Weighted clusters for the spin-1/2 Heisenberg model on the J₁–J₂ pyrochlore lattice, J = (1, 0.5)

Spins 1/2 sit on the infinite J₁–J₂ pyrochlore lattice. Its 3D cell has four sites (A1 to A4), and A2(0,0,1) is A2 shifted by (0,0,1) cells. Each cell's 36 bonds form two symmetry classes:
class 1, J₁ = 1: A1–A2, A1–A2(0,0,1), A1–A3, A1–A3(1,0,0), A1–A4, A1–A4(0,1,0), A2–A3(1,0,0), A2–A3(0,0,−1), A2–A4(0,1,0), A2–A4(0,0,−1), A3–A4, A3–A4(−1,1,0) (first neighbours, making a connected net)
class 2, J₂ = 0.5: A1–A2(−1,0,0), A1–A2(0,−1,0), A1–A2(1,0,1), A1–A2(0,1,1), A1–A3(0,1,0), A1–A3(0,0,−1), A1–A3(1,−1,0), A1–A3(1,0,1), A1–A4(1,0,0), A1–A4(0,0,−1), A1–A4(−1,1,0), A1–A4(0,1,1), A2–A3, A2–A3(0,1,0), A2–A3(1,0,−1), A2–A3(1,−1,−1), A2–A4, A2–A4(1,0,0), A2–A4(0,1,−1), A2–A4(−1,1,−1), A3–A4(−1,0,0), A3–A4(0,1,0), A3–A4(−1,0,−1), A3–A4(0,1,1) (second neighbours, making a connected net)
H = Σ J Sᵢ·Sⱼ counts each bond once, with ħ = 1. Bound the ground-state energy per site, e.

Bounds are rounded outwards (lower ones down, upper ones up), and a tiny safety margin can shift even round values. Gaps and percentages come from the printed numbers.

Let c₁, c₂ be the means of ⟨S·S⟩ over each class. Then e = 3c₁ + 3c₂. Adding angular momenta shows 3c₂ ≥ −3/4 on a triangle (A1, A2(−1,0,0), A3(0,0,−1)) and 12c₁ + 6c₂ ≥ −3 on a complete multipartite graph of 1 + 2 + 2 + 2 sites (A1, A2, A2(0,0,1), A3, A3(1,0,0), A4, A4(0,1,0)). Multiplying by 0.5 and 0.25 and summing gives e ≥ −1.1250.

Any state bounds e from above. These repeat a unit along the given cell vectors, perhaps with commuting or disjoint gates on top, so that interval arithmetic can evaluate them on the infinite lattice.
optimized unit | repeated by | e ≤
four unentangled spins | (1,0,0) (0,1,0) (0,0,1) | −0.5 + 10⁻⁶
four spins with 36 commuting gates exp(−iθSᶻSᶻ), one a bond, in local axes | (1,0,0) (0,1,0) (0,0,1) | −0.6279
one 16-site cluster | (1,0,2) (1,0,0) (1,−2,0) | −0.5856
one 16-site cluster joined by four 4-site gates | (1,0,2) (1,0,0) (1,−2,0) | −0.6231

For Anderson's cluster bound, spread one cell's total couplings, 12 for c₁ and 12 for c₂, over the matching terms in a cluster, to make an operator W. Averaged over its symmetry copies, ⟨W⟩ = 4e in the ground state, so e ≥ λ/4 for its lowest eigenvalue λ. The weights can be tuned, and other terms added with weights that cancel over equivalent places, since neither changes that average. These are six of 50 clusters tried with tuned weights, each the best trade-off of bound and simplicity in its size range, except V, picked as a weaker contrast:
I, a triangle with two of its 33 neighbours: A1, A2, A4, A3, A3(1,0,0)
II, a tetrahedron with four of its 37 neighbours: A1, A2, A3, A4, A3(1,0,0), A4(0,1,0), A3(0,1,0), A4(1,0,0)
III, A1 with ten of its 18 neighbours: A1, A2, A3, A4, A2(0,0,1), A3(1,0,0), A4(0,1,0), A3(0,0,−1), A4(0,0,−1), A2(−1,0,0), A2(0,−1,0)
IV, a triangle with ten of its 33 neighbours: A1, A2, A4, A3, A3(1,0,0), A2(0,0,1), A4(0,1,0), A2(0,−1,0), A4(0,0,−1), A3(0,0,−1), A3(1,−1,0), A2(−1,0,0), A4(1,0,0)
V, A1 with six of its 18 neighbours and six further sites: A1, A2, A3, A4, A2(0,0,1), A3(1,0,0), A4(0,1,0), A1(1,0,0), A1(−1,0,0), A1(0,1,0), A1(0,−1,0), A1(0,0,1), A1(0,0,−1)
VI, a class-1 tetrahedron with twelve of its 36 neighbours: A1, A2, A3(1,0,0), A4(0,1,0), A3, A4, A1(1,0,0), A1(0,1,0), A1(0,0,−1), A2(0,0,1), A3(0,1,0), A3(0,0,−1), A4(1,0,0), A4(0,0,−1), A2(1,0,1), A2(0,1,1)

The table has certified lower bounds on e, with the number of free weights in brackets. The gap is from a row's best bound to the best trial state's energy, relative to that energy's magnitude, 0.6279.
cluster | sites | bonds by class | equal weights | tuned weights | added pair terms | added four-site terms | gap | seconds
I | 5 | 6+3 | −1.5001 | −1.2860 (3) | none free | −1.2244 (4) | 95% | <0.1
II | 8 | 11+8 | −1.4047 | −1.0229 (9) | −1.0127 (10) | −0.9537 (43) | 52% | 0.3
III | 11 | 17+16 | −1.1115 | −0.8916 (17) | −0.8826 (25) | not run | 41% | 0.8
IV | 13 | 20+21 | −1.0601 | −0.8262 (20) | −0.8226 (34) | not run | 31% | 3
V | 13 | 18+18 | −1.2341 | −0.9407 (3) | −0.9316 (4) | −0.9146 (14) | 46% | 2
VI | 16 | 30+24 | −0.8964 | −0.8264 (2) | none free | not run | 32% | 17
On IV, tuned weights close 54% of the gap from −1.0601 and added pair terms 0.83%. The 11 sites of III beat the 13 of V by 0.032.

Number the sites of VI from 1 to 16. Each row's terms share its weight evenly.
for | terms | equal weight | mean in a ground state of that W | tuned weight
c₁ | 1–2, 1–3, 1–4, 2–3, 2–4, 3–4 | 2.4 | −0.048 | 6.45
c₁ | 1–5, 1–6, 1–10, 2–9, 2–12, 2–14, 3–7, 3–13, 3–15, 4–8, 4–11, 4–16 | 4.8 | −0.031 | 3.76
c₁ | 5–6, 5–10, 6–10, 7–13, 7–15, 8–11, 8–16, 9–12, 9–14, 11–16, 12–14, 13–15 | 4.8 | −0.238 | 1.79
c₂ | 1–11, 1–12, 1–13, 1–14, 1–15, 1–16, 2–5, 2–6, 2–7, 2–8, 2–11, 2–13, 3–6, 3–8, 3–9, 3–10, 3–14, 3–16, 4–5, 4–7, 4–9, 4–10, 4–12, 4–15 | 12 | −0.182 | 12
Equal weights let c₁ be −0.238 on 5–6 but −0.031 on the equivalent 1–5. Tuning gives these two terms the weights 0.15 and 0.31, and both means become −0.061 in a mixture of the tuned W's lowest states. For total Sᶻ = 2, 3, 4, 5, 6, W's lowest levels are −3.3055, −3.3055, −3.3055, −2.6930, −1.2917, and no other sector goes below the least of them. With these rounded weights, interval Cholesky factorization proves W ≥ −3.3056, so e ≥ −0.8264.

The best lower bound is the table's entry for IV with added pair terms, whose certificate isn't printed. So −0.8226 ≤ e ≤ −0.6279, which is 0.1279 to 0.3226 below the unentangled state's −0.5.
uncertified mean | optimum of cluster IV | best trial state | difference × coefficient in e
c₁ | −0.1068 | −0.1199 | −0.0393
c₂ | −0.1674 | −0.0894 | 0.2340
The last column adds up to 0.1947, which is cluster IV's gap.

Retuning cluster IV, without added terms, at other values of J₂ gives these bounds, beside its uncertified means:
J₂ | e ≥ | c₁ | c₂
−0.1 | −0.6150 | −0.19 | 0.09
0.1 | −0.5678 | −0.18 | −0.03
0.3 | −0.6549 | −0.15 | −0.11
0.7 | −1.0422 | −0.08 | −0.19
0.9 | −1.2763 | −0.07 | −0.20
1.3 | −1.7668 | −0.05 | −0.21
Used as a trial state at another J₂, the original ground state has energy e + (6c₂)(J₂ − 0.5), which can't be below that row's bound. Since e ≤ −0.6279, J₂ = 1.3 gives c₂ ≥ (−1.7668 + 0.6279)/4.8 ≥ −0.238 and J₂ = 0.1 gives c₂ ≤ (−0.5678 + 0.6279)/(−2.4) ≤ −0.025.